The anatomy of a DQG certificate for singlet BSi⁺, (6e, 8o)

The bond length is set to 1.96 Å. H is the Coulomb Hamiltonian of 6 electrons in the 8 natural orbitals of a ¹A₂ CASSCF/cc-pVDZ solution, with 6 inner orbitals (4 a₁, 1 b₁, 1 b₂) kept full. This finite model is defined by its integrals in double precision, and its lower bounds say nothing about the continuum.

Orbitals (C2v labels; main atomic weights):
1 (a₁): σ; Si 3s 54%, B 2s 28%
2 (a₁): mixed σ; B 2s 44%, Si 3s 29%
3 (b₁), 4 (b₂): π; Si 3p 52%, B 2p 47%
5 (a₁): σ; B 2p 46%, Si 3p 31%
6 (b₁), 7 (b₂): π*; B 2p 51%, Si 3p 47%
8 (a₁): σ*; Si 3p 38%, B 2p 34%

The determinant Φ with occupations |22020000⟩ lies at −313.0735 hartree. E is H's lowest singlet eigenvalue, in millihartree (mEh) from there, and −E will be called the correlation energy. Which spin and symmetry blocks of the D, Q and G conditions carry the lower bound, and which squares hold its slack?

Energy bounds are rounded outwards (lower ones down, upper ones up). The gaps and percentages that follow come from the printed numbers, except the channels' shares in Φ and Ψ, which are rounded to add up to 100%.

⟨H⟩ is linear in the one- and two-electron density matrices (the moments), so its minimum under conditions that every state obeys is a lower bound, here certified in interval arithmetic. The minimizing moments are called the optimum. With annihilators a, occupations n = a†a and their total N, ⟨B†B⟩ ≥ 0 for any linear combination B of monomials aa (D), a†a† (Q) or a†a (G). For aaa (T1) or a†aa (T2), the three-electron terms cancel in ⟨B†B + BB†⟩ ≥ 0. T2′ is ⟨B†B + CC†⟩ ≥ 0, where C is of type a†aa and B adds single annihilators to it. The moments are spin-invariant, and obey the sum rules ⟨X(N − 6)⟩ = ⟨XS_z⟩ = 0 for X = 1 or a†a. So the 6 electrons form 6 singlet and 9 triplet pairs, and the 10 holes 15 and 30. The singlet operators are P(p,q) = (a_p↑a_q↓ + a_q↑a_p↓)/√2, P(p,p) = a_p↑a_p↓ and C(p,q) = (a†_p↑a_q↑ + a†_p↓a_q↓)/√2, and the triplets are represented by R(p,q) = a_p↑a_q↑ and M(p,q) = a†_p↑a_q↓. Each condition thus splits into a singlet and a triplet channel, which are matrices with a row for each operator.

Full CI (272 ¹A₂ functions) gives a state Ψ with the leading weights |22110000⟩ 0.829, |20112000⟩ 0.049, |22000110⟩ 0.034, |21011100⟩ 0.019, |21101010⟩ 0.019, |11210100⟩ 0.0063 and occupations 1.963, 1.802, 0.944, 0.944, 0.163, 0.084, 0.084, 0.016. By symmetry Φ has no weight in it, so the correlation energy here includes a change of configuration. Another singlet has practically the same energy, so an optimum may resemble a mixture of states more than Ψ. Ψ proves E ≤ −128.56 and is numerically exact, so a lower bound's gap to that is its own slack. DQG gives E ≥ −176.0 in 0.09 s, a gap of 47.44 mEh, or 37% of the correlation energy.

The multipliers found write H − L = Σ w B†B, with L the bound and w ≥ 0 in mEh, up to the sum rules and the spin average. So in Φ the squares add up to −L = 176 mEh. These are the largest, with the leading terms of each normalized B (all such details are uncertified).
block | terms of B that annihilate Φ | its other terms | w | ⟨B†B⟩ in Φ | product
G singlet A₁ | 0.41 C(2,5) − 0.39 C(3,6) − 0.39 C(4,7) + … | −0.21 C(7,4) + 0.18 C(5,2) + 0.06 C(8,1) − 0.04 C(5,1) + … | 922 | 0.082 | 75.6
Q singlet A₁ | 0.73 P†(1,1) − 0.42 P†(1,2) + 0.37 P†(2,2) + … | 0.18 P†(3,3) + 0.16 P†(5,5) + 0.09 P†(3,6) + 0.08 P†(6,6) + 0.08 P†(7,7) + … | 207 | 0.084 | 17.4
G singlet B₁ | 0.74 C(2,6) − 0.56 C(1,3) + 0.23 C(6,8) + … | −0.15 C(3,1) + 0.14 C(6,2) − 0.03 C(3,2) + … | 284 | 0.041 | 11.6
D singlet A₁ | 0.83 P(8,8) + 0.27 P(6,6) + 0.27 P(7,7) + … | 0.16 P(2,2) + 0.12 P(4,4) + 0.12 P(1,1) + … | 197 | 0.054 | 10.6
That is 65% of the sum.

In Ψ they add up to the gap, and the bound would be exact if every B annihilated Ψ. These are the largest there.
block | terms of B that annihilate Φ | its other terms | w | ⟨B†B⟩ in Ψ | product
G singlet A₁ | 0.41 C(2,5) − 0.39 C(3,6) − 0.39 C(4,7) + … | −0.21 C(7,4) + 0.18 C(5,2) + 0.06 C(8,1) − 0.04 C(5,1) + … | 922 | 0.0068 | 6.27
G singlet B₁ | 0.74 C(2,6) − 0.56 C(1,3) + 0.23 C(6,8) + … | −0.15 C(3,1) + 0.14 C(6,2) − 0.03 C(3,2) + … | 284 | 0.013 | 3.69
G singlet B₂ | 0.74 C(2,7) − 0.56 C(1,4) + 0.23 C(7,8) + … | 0.14 C(7,2) − 0.07 C(5,4) + … | 284 | 0.013 | 3.69
G singlet B₂ | 0.55 C(2,4) − 0.53 C(1,7) + 0.44 C(4,8) + … | −0.08 C(7,1) + 0.07 C(8,4) + … | 157 | 0.015 | 2.36
That is 34% of the sum.

Each channel's share of those two sums, over all its squares before rounding, and the bound without it:
channel | rows | in Φ | in Ψ | E ≥ without it | factor on the gap
D singlet | 36 | 19% | 17% | −209.7 | ×1.71
D triplet | 28 | < 1% | 14% | −185.4 | ×1.20
Q singlet | 36 | 15% | 8% | −186.9 | ×1.23
Q triplet | 28 | < 1% | < 1% | −176.0 | ×1.00
G singlet | 64 | 61% | 47% | −670 | ×11.4
G triplet | 64 | 5% | 14% | −193.1 | ×1.36

Without the G singlet, the optimum violates G, for example on orbitals 1 [σ], 2 [mixed σ], 3, 4 [π] and 6, 7 [π*]. Take B₁ = a†₂↑a₁↑, B₂ = a†₃↑a₆↑ and B₃ = a†₄↓a₇↓.
rounded mean of | Ψ | optimum
B₁†B₁ = n₁↑(1−n₂↑) = n₁↑ − n₁↑n₂↑ | 0.096 | 0.181
B₂†B₂ = (1−n₃↑)n₆↑ = n₆↑ − n₃↑n₆↑ | 0.035 | 0.136
B₃†B₃ = (1−n₄↓)n₇↓ = n₇↓ − n₄↓n₇↓ | 0.035 | 0.136
B₁†B₂ = a†₁↑a₂↑a†₃↑a₆↑ = a†₁↑a†₃↑a₆↑a₂↑ | 0.003 | 0.205
B₁†B₃ = a†₁↑a₂↑a†₄↓a₇↓ = a†₁↑a†₄↓a₇↓a₂↑ | 0.005 | 0.192
B₂†B₃ = a†₆↑a₃↑a†₄↓a₇↓ = −a†₄↓a†₆↑a₇↓a₃↑ | 0.005 | −0.109
For B = B₁ − B₂ − B₃, the last column gives ⟨B†B⟩ = 0.181 + 0.136 + 0.136 − 2×0.205 − 2×0.192 − 2×0.109 = −0.559, against 0.160 in Ψ.

Without the D singlet, the optimum violates D, for example on orbitals 3 [π] and 6 [π*]. Take B₁ = a₃↓a₃↑ and B₂ = a₆↓a₆↑.
rounded mean of | Ψ | optimum
B₁†B₁ = n₃↑n₃↓ | 0.007 | 0.148
B₂†B₂ = n₆↑n₆↓ | 0.007 | 0.009
B₁†B₂ = a†₃↑a†₃↓a₆↓a₆↑ | 0.000 | −0.128
In the last column the cross term's size exceeds the Cauchy–Schwarz limit √(0.148×0.009) = 0.036. For B = B₁ + B₂, ⟨B†B⟩ = 0.148 + 0.009 − 2×0.128 = −0.099, against 0.014 in Ψ.

Without the G triplet, the optimum violates G, for example on orbitals 1 [σ] and 2 [mixed σ]. For B = a†₁↑a₂↓, B†B = (1−n₁↑)n₂↓ = n₂↓ − n₁↑n₂↓ has the mean 0.008 in Ψ, but −0.028 in that optimum.

Without the Q singlet, the optimum violates Q, for example on orbitals 1 [σ] and 3, 4 [π]. Take B₁ = a†₃↑a†₃↓, B₂ = a†₄↑a†₄↓ and B₃ = a†₁↑a†₁↓.
rounded mean of | Ψ | optimum
B₁†B₁ = (1−n₃↑)(1−n₃↓) = 1 − n₃↑ − n₃↓ + n₃↑n₃↓ | 0.063 | 0.330
B₂†B₂ = (1−n₄↑)(1−n₄↓) = 1 − n₄↑ − n₄↓ + n₄↑n₄↓ | 0.063 | 0.330
B₃†B₃ = (1−n₁↑)(1−n₁↓) = 1 − n₁↑ − n₁↓ + n₁↑n₁↓ | 0.006 | 0.040
B₁†B₂ = a₃↓a₃↑a†₄↑a†₄↓ = a†₄↑a†₄↓a₃↓a₃↑ | 0.000 | −0.150
B₁†B₃ = a₃↓a₃↑a†₁↑a†₁↓ = a†₁↑a†₁↓a₃↓a₃↑ | −0.005 | −0.083
B₂†B₃ = a₄↓a₄↑a†₁↑a†₁↓ = a†₁↑a†₁↓a₄↓a₄↑ | −0.005 | −0.083
For B = B₁ + B₂ + 2B₃, the last column gives ⟨B†B⟩ = 0.330 + 0.330 + 4×0.040 − 2×0.150 − 4×0.083 − 4×0.083 = −0.144, against 0.110 in Ψ.

Without the D triplet, the optimum violates D, for example on orbitals 3, 4 [π] and 6, 7 [π*]. Take B₁ = a₇↑a₆↑ and B₂ = a₄↑a₃↑.
rounded mean of | Ψ | optimum
B₁†B₁ = n₆↑n₇↑ | 0.000 | 0.029
B₂†B₂ = n₃↑n₄↑ | 0.007 | −0.012
B₁†B₂ = a†₆↑a†₇↑a₄↑a₃↑ | 0.001 | −0.050
The last column's −0.012 for B₂ is already impossible, and the cross term makes it worse. For B = B₁ + B₂, ⟨B†B⟩ = 0.029 − 0.012 − 2×0.050 = −0.083, against 0.009 in Ψ.

Dropping a single symmetry block of G gives these lower bounds, and factors on the gap.
symmetry | rows | singlet | triplet
A₁ | 24 | −643 (×10.8) | −192.7 (×1.35)
A₂ | 8 | −176.4 (×1.01) | −176.0 (×1.00)
B₁ | 16 | −205.0 (×1.61) | −176.8 (×1.02)
B₂ | 16 | −205.0 (×1.61) | −176.8 (×1.02)

Adding three-index channels to DQG, one at a time:
added | rows | E ≥ | gap closed | seconds
T1 doublet | 168 | −164.0 | 25% | 0.2
T1 quartet | 56 | −175.1 | 1.9% | 0.09
T2′ doublet | 520 | −137.10 | 82% | 0.9
T2′ quartet | 224 | −161.3 | 31% | 0.2
all four | 968 | −137.10 | 82% | 1.2